Searching for the best lower bound from a fixed number of operators: 4 electrons in 5 orbitals of BCl at 3.60 Å

BCl, with its nuclei 3.60 Å apart along z. We keep 4 electrons in 5 atom-centred combinations of RHF/cc-pVDZ orbitals, and freeze the other 18. They are 1 = p(B→Cl), 2 = p(Cl→B), 3 = s(B), 4 = px(B), 5 = py(B).

Let a_p and b_p remove an up and a down electron from orbital p, and E_pq = a_p†a_q + b_p†b_q. Then H = Σ h_pq E_pq + ½ Σ (pq|rs) (E_pq E_rs − δ_qr E_ps) is defined by these rounded integrals, with h_pq = h_qp and (pq|rs) = (qp|rs) = (rs|pq). Any others are set to zero. That can drop small repulsion integrals, apart from their mean field, which we add to h. With that and the rounding, this H is only a model of the active space. Energies are in millihartree.
h11 = −1288, h22 = −1085, h33 = −1527, h44 = −1274, h55 = −1274, h12 = −10, h13 = −50, h23 = −9
(11|11) = 474, (11|22) = 173, (11|33) = 460, (11|44) = 427, (11|55) = 427, (22|22) = 509, (22|33) = 156, (22|44) = 156, (22|55) = 156, (33|33) = 492, (33|44) = 467, (33|55) = 467, (44|44) = 480, (44|55) = 430, (55|55) = 480
(12|12) = 2, (13|13) = 94, (14|14) = 25, (15|15) = 25, (34|34) = 98, (35|35) = 98, (45|45) = 25
(11|12) = −9, (11|13) = 15, (22|13) = 27, (22|23) = −2, (33|12) = −12, (33|13) = −11, (44|12) = −10, (44|13) = 3, (44|23) = −2, (55|12) = −10, (55|13) = 3, (55|23) = −2
(12|13) = 3, (13|23) = −4, (14|34) = 5, (15|35) = 5

E₀ is the lowest energy of this finite-basis H for 4 electrons with total spin 0. ⟨H⟩ is linear in the moments γ_pq = ⟨E_pq⟩ and Γ(pq|rs) = ⟨E_pq E_rs⟩ − δ_qr γ_ps, the spin-free one- and two-electron reduced density matrices (RDMs). As H is real, we can take the state to be real, with γ_pq = γ_qp and Γ(pq|rs) = Γ(rs|pq) = Γ(qp|sr). Minimizing ⟨H⟩ over all values of the moments that meet a chosen set of necessary conditions is a semidefinite program, and gives a lower bound (the variational 2-RDM method, or bootstrap).

Our operators are the excitations E_pq, the triplet excitations M_pq = √6 b_p†a_q, the singlet pairs S_pq = b_q a_p + b_p a_q, the triplet pairs T_pq = √6 a_q a_p, the hole pairs S† and T†, and c_p = √2 a_p and c†. The square roots only clear fractions. Averaging a state over all directions of its spin leaves γ and Γ unchanged, so we always do so, for trial states too. Then γ and Γ determine the averages of our operators' products. Normal ordering gives
⟨E_pq†E_rs⟩ = δ_pr γ_qs + Γ(qp|rs)
⟨M_pq†M_rs⟩ = 3δ_pr γ_qs − Γ(qp|rs) − 2Γ(qs|rp)
⟨S_pq†S_rs⟩ = Γ(pr|qs) + Γ(ps|qr)
⟨T_pq†T_rs⟩ = Γ(pr|qs) − Γ(ps|qr)
For holes, add 2δ_pq w_rs + 2δ_rs w_pq − δ_ps w_rq − δ_rq w_ps to each Γ(pq|rs), where w = δ − γ.

The N-representability conditions that we impose are:
- Sum rules, two for the number of electrons and one for the total spin: R = Σ γ_pp − 4, R_pq = Σ_r Γ(pq|rr) − 3γ_pq and V_pq = Σ_r Γ(pr|rq) are zero.
- Box bounds: 0 ≤ γ_pp ≤ 2, 0 ≤ Γ(pp|qq) ≤ 4, and any other γ is within ±1 and Γ within ±2.
- ⟨A†A⟩ ≥ 0 for each single operator A above.
- The square O†O has ⟨O†O⟩ ≥ 0 for every real combination O of the operators in a chosen basis, so that their moment matrix ⟨A†B⟩ is positive semidefinite. It has a block for each type of operator, and the constant 1 counts as type E. Complete blocks give the P (S, T), Q (S†, T†) and G (E, M) conditions.

This H is small enough to diagonalize, so we do that first. To make a trial state, we take the main kets of the exact lowest state, and optimize and round their amplitudes. This trial state, which we don't normalize, gives an upper bound. In its kets, pq creates the singlet pair a_p†b_q† + a_q†b_p†, and pp creates a_p†b_p†.
ψ = 20|22 33⟩ + 17|12 33⟩ − 3|11 22⟩ − 3|12 44⟩ − 3|12 55⟩ − 3|22 44⟩ − 3|22 55⟩ + 2|11 33⟩ − |11 23⟩
Its energy is U ≈ −3696.947. The orbitals hold 0.62, 1.40, 1.88, 0.05 and 0.05 electrons. By the gap we mean U minus the lower bound, and by a gain or loss a rise or fall of the lower bound. We also solve with complete blocks beforehand, and use that bound and E₀ to judge our progress and decide when to stop.

We start with these operators in the basis:
Complete blocks: S†, T†
The bound is then −3806.4.

We may add 12 operators, and want the smallest gap. We first choose them greedily. At each step we look for single operators or small groups that would rule out the current minimizer, and shortlist them, mainly by cheap estimates that use ψ. We try each candidate by solving again, and keep the one that raises the bound most per operator. Those that we show or work through are picked afterwards: the winner, and a sample that favours large gains and violations. Choices are made before rounding, and ties or very near ties are broken arbitrarily. Gains, losses and computed bounds follow from the rounded gaps, so a very small gain or loss shows as zero. Moments, matrix entries, weights and other diagnostics are each rounded from unrounded values, so they can disagree in the last digits, or show as zero when small. Numbers are computed in floating point unless they are called proved. Proved bounds are rounded outwards, and the windows between them come from the printed numbers. By the minimizer we mean the optimal moments, taken near their analytic centre if they aren't unique.

The dual solution is a certificate: it writes ⟨H⟩ as the bound plus nonnegative terms, such as weighted squares. A term's slack is its value in ψ, so the slacks add up to the gap and show where the bound, or ψ, falls short. In a tight certificate, an operator's square can therefore have a large weight only if the operator nearly annihilates ψ. A certificate's split into squares isn't unique, so squares that we quote in different places can come from different splits. In tables, O combines the new operators, and perhaps some already in the basis, so that its square has a negative average at the minimizer.

Step 1. The gap is 109.5. We try 22 candidates, and show 7.
Terms with most slack, taking at most one from each block: the square of S13 with weight 36 has 20; the square of S33† + 0.32 S44† + 0.32 S55† + 0.3 S11† + … with weight 44 has 19.
The off-diagonal moments that lower the minimizer's energy most, relative to ψ, are Γ(13|13) = −1.17 (−0.11 in ψ; coefficient 94 in ⟨H⟩, counting every term with this moment), Γ(34|34) = −0.99 (−0.31 in ψ; coefficient 98 in ⟨H⟩), Γ(35|35) = −0.99 (−0.31 in ψ; coefficient 98 in ⟨H⟩) and Γ(34|43) = −0.46 (0.00 in ψ; coefficient 98 in ⟨H⟩).
add | O | ⟨O†O⟩ | in ψ | gain
E13, E21, E22 | E21 − 0.9 E22 − 0.5 E13 | −3.1 | 0.72 | 30.2
E21, E22 | E21 − 0.8 E22 | −1.9 | 0.31 | 28.3
M14, M41 | M41 + 0.8 M14 | −4.9 | 1.8 | 2.2
M15, M51 | M51 + 0.8 M15 | −4.9 | 1.8 | 2.2
M21, M23 | M21 − 0.9 M23 | −3.0 | 1.2 | 9.0
S12, S22 | S22 − 0.9 S12 | −3.1 | 0.13 | 40.9
c1, c2 | c1 − 0.7 c2 | −0.54 | 0.25 | 17.5
We keep S12 and S22. The operator S22 − 1.7 S12 takes an electron from the combination of orbitals φ2 − 1.7φ1 (where φ_p is orbital p), which holds only 0.16 electrons. So its square averages to only 0.43 in ψ, against 1.6 for S22 alone. The new certificate has S22 in the square of S22 − 0.81 S12, with weight 18.

Step 2. The gap is 68.6. We try 22 candidates, and show 11.
Slack in each block or other part of the certificate, leaving out any that rounds to zero: single operators 16, S 4, S† 46, T† 3.
(a) The minimizer has Γ(13|22) = −0.81 (0.03 in ψ; coefficient 54 in ⟨H⟩) and Γ(13|33) = 0.83 (0.03 in ψ; coefficient −22 in ⟨H⟩). For A = E31, B = E22 and C = E33,
⟨A†A⟩ = γ11 + Γ(13|31) = 0.16
⟨A†B⟩ = Γ(13|22) = −0.81, ⟨B†B⟩ = γ22 + Γ(22|22) = 1.15
⟨A†C⟩ = γ13 + Γ(13|33) = 1.17, ⟨B†C⟩ = Γ(22|33) = 1.77, ⟨C†C⟩ = γ33 + Γ(33|33) = 2.38
So O = A + 0.8B − 0.7C has ⟨O†O⟩ = −2.9, against 0.32 in ψ.
Adding E22, E31 and E33 gains 34.4.
(b) The minimizer has Γ(22|22) = 0.10 (0.82 in ψ), Γ(13|22) = −0.81 (0.03 in ψ; coefficient 54 in ⟨H⟩), Γ(11|22) = 0.16 (0.62 in ψ), Γ(12|21) = 0.16, Γ(12|22) = 0.13, Γ(12|23) = 0.13, Γ(22|23) = 0.16, Γ(22|33) = 1.77 and Γ(23|32) = −0.58. For O = S12 − 0.9 S22 + 0.6 S23,
⟨O†O⟩ = [Γ(11|22) + Γ(12|21)] + 1.62Γ(22|22) + 0.36[Γ(22|33) + Γ(23|32)] − 3.6Γ(12|22) + 1.2[Γ(12|23) + Γ(13|22)] − 2.16Γ(22|23) = 0.32 + 0.16 + 0.43 − 0.47 − 0.82 − 0.35 = −0.73, against 0.48 in ψ.
Adding S23 gains 5.4.
(c) The minimizer has Γ(15|15) = 1.30 (0.02 in ψ; coefficient 25 in ⟨H⟩), γ11 = 0.16, γ55 = 0.80, Γ(11|55) = 0.12 and Γ(15|51) = −0.12. For O = M51 + 0.8 M15,
⟨O†O⟩ = [3γ11 − 2Γ(11|55) − Γ(15|51)] + 0.64[3γ55 − 2Γ(11|55) − Γ(15|51)] − 4.8Γ(15|15) = 0.36 + 1.46 − 6.24 = −4.42, against 1.8 in ψ.
Adding M15 and M51 gains 1.8. The new minimizer satisfies this square mainly by moving Γ(15|15) from 1.30 to 0.41.
Gains from other candidates: M13 and M33 → 13.2; M14 and M41 → 1.8; M21 and M23 → 22.3; M31 and M33 → 11.2; S11 → 1.2; S11 and S33 → 8.2; S11 and S44 → 5.1; S11 and S55 → 5.1.
We keep E22, E31 and E33. The new certificate has E33 in the square of E31 + 0.62 E22 − 0.54 E33, with weight 33, and its cross terms with E33 supply −36 of the coefficient −100 of γ13 in ⟨H⟩.

Steps 3 to 7, showing only what we keep:
step | gap | add | O | ⟨O†O⟩ | in ψ | gain
3 | 34.2 | M22, M33 | M33 + 0.4 M22 | −0.48 | 0.28 | 7.2
4 | 27.01 | M11 | M33 + 0.5 M11 | −0.45 | 0.45 | 3.25
5 | 23.76 | S23 | S12 − 0.8 S22 + 0.2 S23 | −0.050 | 0.084 | 0.42
6 | 23.34 | S44, S55 | S44 + S55 | −5.0 | 0.41 | 0.87
7 | 22.47 | S33 | S44 + S55 − 0.4 S23 + 0.3 S33 | −0.44 | 0.22 | 1.27

With 12 operators added, the bound is −3718.15 and the gap is 21.20.

Later choices can make earlier ones redundant, so we next try swaps. We take out each of the added operators in turn, try up to 20 likely others in its place, and list the best of them. For up to seven rounds we make the best swap, unless it gains very little. After the first round, a table may show only the best swap and a random sample of the others.

Swap 1. The gap is 21.20.
Terms with most slack: the square of S33† + 0.31 S11† + 0.26 S44† + 0.26 S55† + … with weight 75 has 10; the square of E31 + 0.49 E22 − 0.41 E33 with weight 37 has 5.
take out | gap without it | put in | gap then
E22 | 47.2 | M31 | 29.63
E31 | 49.4 | M31 | 30.9
E33 | 50.5 | 1 | 23.65
M11 | 25.50 | E12 | 23.88
M22 | 29.86 | M44 | 25.76
M33 | 29.87 | S13 | 26.56
S12 | 43.6 | E21 | 25.42
S22 | 43.5 | E21 | 25.27
S23 | 22.37 | S11 | 20.82
S33 | 22.47 | E23 | 21.23
S44 | 23.23 | E12 | 22.77
S55 | 23.23 | E12 | 22.77
Without S23, the minimizer has Γ(14|14) = −0.57 (0.02 in ψ; coefficient 25 in ⟨H⟩), Γ(11|11) = 0.02 and Γ(44|44) = 0.06. For O = S11 + S44,
⟨O†O⟩ = 2Γ(11|11) + 2Γ(44|44) + 4Γ(14|14) = 0.04 + 0.12 − 2.28 = −2.12, against 0.23 in ψ.
We swap S23 for S11.

Swap 2. The gap is 20.82.
Slack by part: single operators 0.1, E 5.0, M 0.5, S 1.3, S† 13.5, T† 0.4.
Off the diagonal, the energy is lowered most by Γ(34|34) = −0.47 (−0.31 in ψ; coefficient 98 in ⟨H⟩), Γ(35|35) = −0.47 (−0.31 in ψ; coefficient 98 in ⟨H⟩), Γ(13|13) = −0.23 (−0.11 in ψ; coefficient 94 in ⟨H⟩) and Γ(13|22) = −0.10 (0.03 in ψ; coefficient 54 in ⟨H⟩).
take out | gap without it | put in | gap then
E22 | 45.4 | M31 | 37.4
M22 | 29.89 | M44 | 26.05
S11 | 22.37 | M32 | 20.84
S33 | 22.59 | E23 | 19.59
S44 | 23.37 | S23 | 22.98
S55 | 23.37 | S23 | 22.98
Without S33, the minimizer has Γ(13|22) = −0.12 (0.03 in ψ; coefficient 54 in ⟨H⟩) and Γ(13|33) = 0.14 (0.03 in ψ; coefficient −22 in ⟨H⟩). For A = E31, B = E22, C = E23 and D = E33,
⟨A†A⟩ = γ11 + Γ(13|31) = 0.16
⟨A†B⟩ = Γ(13|22) = −0.12, ⟨B†B⟩ = γ22 + Γ(22|22) = 2.16
⟨A†C⟩ = Γ(13|23) = 0.16, ⟨B†C⟩ = γ23 + Γ(22|23) = 0.29, ⟨C†C⟩ = γ33 + Γ(23|32) = 0.59
⟨A†D⟩ = γ13 + Γ(13|33) = 0.20, ⟨B†D⟩ = Γ(22|33) = 2.44, ⟨C†D⟩ = Γ(23|33) = 0.01, ⟨D†D⟩ = γ33 + Γ(33|33) = 3.50
So O = A + 0.7B − 0.5C − 0.5D has ⟨O†O⟩ = −0.19, against 0.25 in ψ.
We swap S33 for E23.

Swap 3. The gap is 19.59.
take out | gap without it | put in | gap then
E22 | 48.7 | M31 | 38.0
E23 | 22.59 | S33 | 20.82
E31 | 44.4 | M31 | 34.9
E33 | 44.3 | 1 | 22.59
M11 | 24.71 | M31 | 21.36
M22 | 29.00 | E12 | 24.96
M33 | 29.03 | E12 | 24.96
S11 | 21.80 | E12 | 20.84
S12 | 43.3 | E21 | 25.89
S22 | 42.2 | E21 | 25.37
S44 | 23.24 | S23 | 22.89
S55 | 23.24 | S23 | 22.89
These swaps would gain very little, if anything, so we stop.

A greedy search favours the blocks that it has already opened. So for each block that lacks more than 5 operators at the start, we also try filling it first, and using the others only once it stops gaining. In both stages we undo any last steps that gain little per operator. These are the operators picked, with the gap after each:
Block E first: E21 and E22 → 81.2; E31 and E33 → 38.0; the constant → 28.26; E12 → 26.27; E23 → 25.05; E13 → 24.52; M32 and M33 → 22.65.
Block M first: M31, M32 and M33 → 82.0; M22 → 67.5; M12 → 55.4; M13 → 52.6; M23 → 45.1; M21 → 41.4; M11 → 28.10; S12 and S22 → 21.28.
Block S first: S12 and S22 → 68.6; S23 → 63.2; S11 and S33 → 52.9; S13 → 44.5; S44 → 41.6; S55 → 38.6; S14 and S34 → 36.9; M31 and M33 → 31.3.
Block T first: T12, T13 and T23 → 91.4; T14, T24 and T34 → 91.0; T15 and T35 → 85.5; T25 → 83.7; S12 and S22 → 64.5; S23 → 58.3.
We also try a beam search, with a tighter shortlist. It extends each basis by only its most promising candidates, and keeps the best four such bases of each size, counting those with equal gaps as one. It picks these, with the gap after each: S12 and S22 → 68.6; E22, E31 and E33 → 34.2; M22 and M33 → 27.01; M11 → 23.76; E23 → 23.49; S11, S44 and S55 → 19.59.

We can also work downwards, by completing blocks and then repeatedly dropping the new operators that the certificate needs least, until few enough are left:
blocks completed | new operators | gap with them all | left after pruning | gap
E | 26 | 16.89 | 1, E12, E13, E15, E21, E22, E31, E33, E34, E35, E43, E53 | 23.31
all | 86 | 5.38 | 1, E12, E22, E31, M11, M22, M31, M33, S12, S22, S44, S55 | 21.56
We also try completing block M or block S, but even that doesn't beat the greedy choice, so we don't prune them.

The best choice that we kept is E22, E23, E31, E33, M11, M22, M33, S11, S12, S22, S44 and S55, with a gap of 19.59 against the greedy 21.20. It has 10 operators in common with the greedy choice.

Completing every block, which gives all of P, Q and G, would leave a gap of 5.38. Adding the T1 and T2 conditions as well, ⟨O†O + OO†⟩ ≥ 0 for every cubic O, would leave 0.456.

For a proof in whole numbers, we take the conditions that we chose, and leave out operators or split blocks wherever that loses little. We then search for whole numbers near their sum-of-squares certificate for 10⟨H⟩, by lattice reduction and simulated annealing, having found nothing good enough for 2⟨H⟩ or 4⟨H⟩. Each Gram matrix Z below is given by its lower triangle. It is positive semidefinite, since in Gaussian elimination no pivot is negative, and a zero pivot has only zeros beside it, and so Σ Z_AB ⟨A†B⟩ ≥ 0.

E31: 346
E22: 172 86
E33: −140 −70 57
E23: −88 −44 36 24
Pivots: 346, 0.50, 0.02, 0

M33: 1005
M22: 162 27
M11: 151 25 24
Pivots: 1005, 0.89, 0.82

S12: 120
S22: −97 79
S11: −28 23 12
S44: −9 8 1 11
S55: −9 8 2 1 5
Pivots: 120, 0.59, 5.2, 9.0, 3.3

S22†: 1551
S33†: 0 1044
S13†: 0 −9 262
S11†: −18 235 51 86
S12†: 157 24 42 43 67
S44†: −8 245 25 61 9 61
S55†: −8 245 25 61 9 61 61
S23†: 39 9 −20 15 25 0 0 19
Pivots: 1551, 1044, 262, 22, 0.73, 0.22, 0, 2.2

S34†: 32
S24†: 17 12
S14†: 16 10 9
Pivots: 32, 3.0, 0.24

S35†: 32
S25†: 17 12
S15†: 16 10 9
Pivots: 32, 3.0, 0.24

T23†: 81
T12†: −59 46
T13†: 10 −5 3
Pivots: 81, 3.0, 0.04

Sum rules: −6071 R + 2130 R11 − 220 R12 + 28 R13 − 583 R22 − 74 R23 + 2507 R33 + 2131 R44 + 2131 R55 + 116 V11 − 20 V12 + 68 V13 − 137 V22 − 34 V23 + 823 V33 + 125 V44 + 125 V55
Subtract the averages of all these from 10⟨H⟩. For example, these coefficients of 10⟨H⟩ split as follows:
γ12: −200 = −800 (S†) − 60 (T†) + 660 (sum rules)
Γ(12|33): −240 = −40 (S†) + 20 (T†) − 220 (sum rules)
Γ(13|13): 940 = 940 (S†)
Γ(13|31): 940 = 346 (E) − 604 (M) + 262 (S†) − 3 (T†) + 939 (sum rules)
Γ(13|32): −80 = −40 (S†) − 20 (T†) − 20 (sum rules)
Γ(34|34): 980 = 980 (S†)
Γ(35|35): 980 = 980 (S†)
The remainder is −37184 + γ11 − γ33 + 21γ44 + 21γ55 + 2Γ(14|14) − 2Γ(15|15) + 38Γ(44|55) + 2Γ(45|45) + 12Γ(55|55), which by the box bounds is at least −37198.
So E₀ ≥ −37198/10. The computed bound was −3716.54, so this shorter proof gives up 3.26.

With the trial state, we have proved −3719.80 ≤ E₀ ≤ −3696.94, a window of 22.86. Our earlier diagonalization gave E₀ ≈ −3697.40, so the lower bound is off by 22.40 and the upper by 0.46.